Order of two Bloch levels at Γ in a base-centred orthorhombic lattice with space group Cmcm

A particle in the infinite continuum has H = −∇² + V, with

V = 2 C₁ − 1.5 C₂
C₁ = cos x cos y cos 2z
C₂ = sin 2y sin z

The coordinates are the phases bᵢ·r of the conventional cell's reciprocal basis, so ∇² = ∂x² + 1.5∂y² + 0.5∂z², with energies in units of ħ²b₁²/2m. Reciprocal vectors G = (h, j, l) have integer entries with h + j even, and |G|² = h² + 1.5j² + 0.5l².

At Bloch vector k = (0, 0, 0), sector A is even under (x, y, z) → (−x, y, z), and odd under (x, −y, z + π) and (−x, −y, −z). Sector B is even under (−x, y, z), and odd under (x, y, −z + π) and (x, −y, z + π). Bound their lowest levels, E_A and E_B, and Δ = E_B − E_A.

Bounds are rounded outwards (lower ones down, upper ones up). Percentages, and bounds on Δ for this V, come from the printed numbers.

Term by term V ≥ −(2×1 + 1.5×1) = −3.5, and subdividing the cell proves V ≥ v = −3.05.

Sector A has symmetrized waves of kinetic energy 0.5, 2.5, 3, …, of which eight are needed.

function | kinetic energy t | mean square
f₁ = sin z | 0.5 | 1/2
f₂ = cos x cos y sin z | 3 | 1/8
f₃ = cos x sin y cos 2z | 4.5 | 1/8
f₄ = sin 2y | 6 | 1/2
f₅ = cos x cos y sin 3z | 7 | 1/8
f₆ = sin 2y cos 2z | 8 | 1/4
f₇ = cos x sin 3y cos 2z | 16.5 | 1/8
f₈ = cos 4y sin z | 24.5 | 1/4

C₁f₁ = −(1/2) f₂ + (1/2) f₅
C₂f₁ = (1/2) f₄ − (1/2) f₆
Vf₁ = −f₂ − 0.75 f₄ + f₅ + 0.75 f₆
C₁f₄ = (1/2) f₃ + (1/2) f₇
C₂f₄ = (1/2) f₁ − (1/2) f₈
Vf₄ = −0.75 f₁ + f₃ + f₇ + 0.75 f₈

So f₁ has energy θ = 0.5, and squared couplings (after normalization) w₂ = 1²/4 = 0.25, w₄ = 0.75² = 0.5625, w₅ = 1²/4 = 0.25 and w₆ = 0.75²/2 = 0.28125. Orthogonal to f₁ and f₄, H ≥ t + v ≥ 2.5 − 3.05 = −0.55. So E = −0.56 is a lower bound if the Schur complement of H − E on f₁ and f₄ is nonnegative. Each other function lowers that by at most the product of its couplings over t + v − E, which leaves 1/2 × [[a, b], [b, c]], with
a = 1.06 − 0.25/0.51 − 0.25/4.51 − 0.28125/5.51 ≥ 0.463
c = 6.56 − 0.25/2.01 − 0.25/14.01 − 0.28125/22.01 ≥ 6.404
b = −0.75
As a > 0 and ac ≥ b², E_A ≥ −0.56. From above, f₁ + u f₄ has energy (0.5 − 1.5 u + 6 u²)/(1 + u²), and u = 0.13 gives E_A ≤ 0.40.

Sector B starts at t = 0.5, 3, 4.5, …, of which 13 are needed.

function | t | mean square
g₁ = cos z | 0.5 | 1/2
g₂ = cos x cos y cos z | 3 | 1/8
g₃ = cos 2x cos z | 4.5 | 1/4
g₄ = cos x sin y sin 2z | 4.5 | 1/8
g₅ = cos 3z | 4.5 | 1/2
g₆ = cos 2y cos z | 6.5 | 1/4
g₇ = cos x cos y cos 3z | 7 | 1/8
g₈ = sin 2y sin 2z | 8 | 1/4
g₉ = cos 2x cos 3z | 8.5 | 1/4
g₁₀ = cos 2x cos 2y cos z | 10.5 | 1/8
g₁₁ = cos 2y cos 3z | 10.5 | 1/4
g₁₂ = cos 2x cos 2y cos 3z | 14.5 | 1/8
g₁₃ = cos x sin 3y sin 2z | 16.5 | 1/8

C₁g₁ = (1/2) g₂ + (1/2) g₇
C₂g₁ = (1/2) g₈
Vg₁ = g₂ + g₇ − 0.75 g₈
C₁g₂ = (1/8) g₁ + (1/8) g₃ + (1/8) g₅ + (1/8) g₆ + (1/8) g₉ + (1/8) g₁₀ + (1/8) g₁₁ + (1/8) g₁₂
C₂g₂ = (1/4) g₄ + (1/4) g₁₃
Vg₂ = 0.25 g₁ + 0.25 g₃ − 0.375 g₄ + 0.25 g₅ + 0.25 g₆ + 0.25 g₉ + 0.25 g₁₀ + 0.25 g₁₁ + 0.25 g₁₂ − 0.375 g₁₃

Here θ = 0.5, and w₂ = 1²/4 = 0.25, w₇ = 1²/4 = 0.25 and w₈ = 0.75²/2 = 0.28125. Keeping g₁ and g₂, with E = 0.258 below 4.5 − 3.05:
a = 0.242 − 0.25/3.692 − 0.28125/4.692 ≥ 0.1143
c = 0.6855 − (33/256)/1.192 − 0.03125/3.192 − 0.03125/5.192 − 0.046875/7.192 − 0.015625/11.192 − (9/256)/13.192 ≥ 0.5509
b = 0.25
As a > 0 and ac ≥ b², E_B ≥ 0.258. From above, g₁ + u g₂ has energy (0.5 + 0.5 u + 0.75 u²)/(1 + 0.25 u²), and u = −0.39 gives E_B ≤ 0.404.

So far −0.142 ≤ Δ ≤ 0.964, which leaves the order open. Now let P project on a sector's n functions of least kinetic energy, listed above or not. Ritz's upper bound ignores the rest. Schur's lower bound keeps the couplings to them, but lowers V to −3.05 among them. Aronszajn's lowers W = V + 3.05 ≥ 0 to WP(PWP)⁻¹PW, and also bounds the second level, which Temple's inequality needs.

sector | n | Ritz (upper) | Schur | Aronszajn | Temple | (upper − best lower)/splitting | time
A | 1 | 0.50 | −0.56 | −0.56 | no bound | 926% | 4 ms
A | 3 | 0.40 | 0.06 | 0.10 | −0.85 | 262% | 4 ms
A | 7 | 0.30 | 0.15 | 0.16 | −0.07 | 122% | 4 ms
A | 16 | 0.2153 | 0.2094 | 0.2097 | 0.1751 | 4.9% | 4 ms
A | 36 | 0.21114 | 0.21044 | 0.21045 | 0.20328 | 0.60% | 6 ms
A | 80 | 0.2105335 | 0.2105283 | 0.2105284 | 0.2104320 | 0.0045% | 13 ms
A | 180 | 0.21052877 | 0.21052876 | 0.21052875 | 0.21052870 | 8.7×10⁻⁶% | 46 ms
B | 1 | 0.50 | −0.38 | −0.31 | −3.38 | 708% | 3 ms
B | 5 | 0.40 | 0.27 | 0.28 | 0.15 | 105% | 3 ms
B | 12 | 0.32572 | 0.32480 | 0.32481 | 0.32054 | 0.80% | 3 ms
B | 27 | 0.32517 | 0.32494 | 0.32494 | 0.32329 | 0.20% | 4 ms
B | 61 | 0.32497290 | 0.32497258 | 0.32497258 | 0.32496809 | 0.00028% | 7 ms

Hence 0.11444381 ≤ Δ ≤ 0.11444414, and A is lower. Among all the levels at this k (uncertified), E_A is band 2 and E_B is band 3.

First-order perturbation theory gives Δ = 0, missing the splitting. Second order gives 0.5 − 0.25/2.5 − 0.5625/5.5 − 0.25/6.5 − 0.28125/7.5 ≈ 0.221766 for A, which is provably too high, by about 9.8% of |Δ|. For B it gives 0.5 − 0.25/2.5 − 0.25/6.5 − 0.28125/7.5 ≈ 0.324038, which is provably too low, by about 0.82% of |Δ|.

With λV in place of V, the two unrounded second-order sums predict Δ ≈ 0.1023 λ².

λ | predicted | certified Δ
−1 | 0.102 | [0.114, 0.115]
0.25 | 0.00639 | [0.00644, 0.00645]
0.5 | 0.0256 | [0.0264, 0.0265]
1 | 0.102 | [0.114, 0.115]
2 | 0.409 | [0.528, 0.529]
4 | 1.64 | [1.93, 1.94]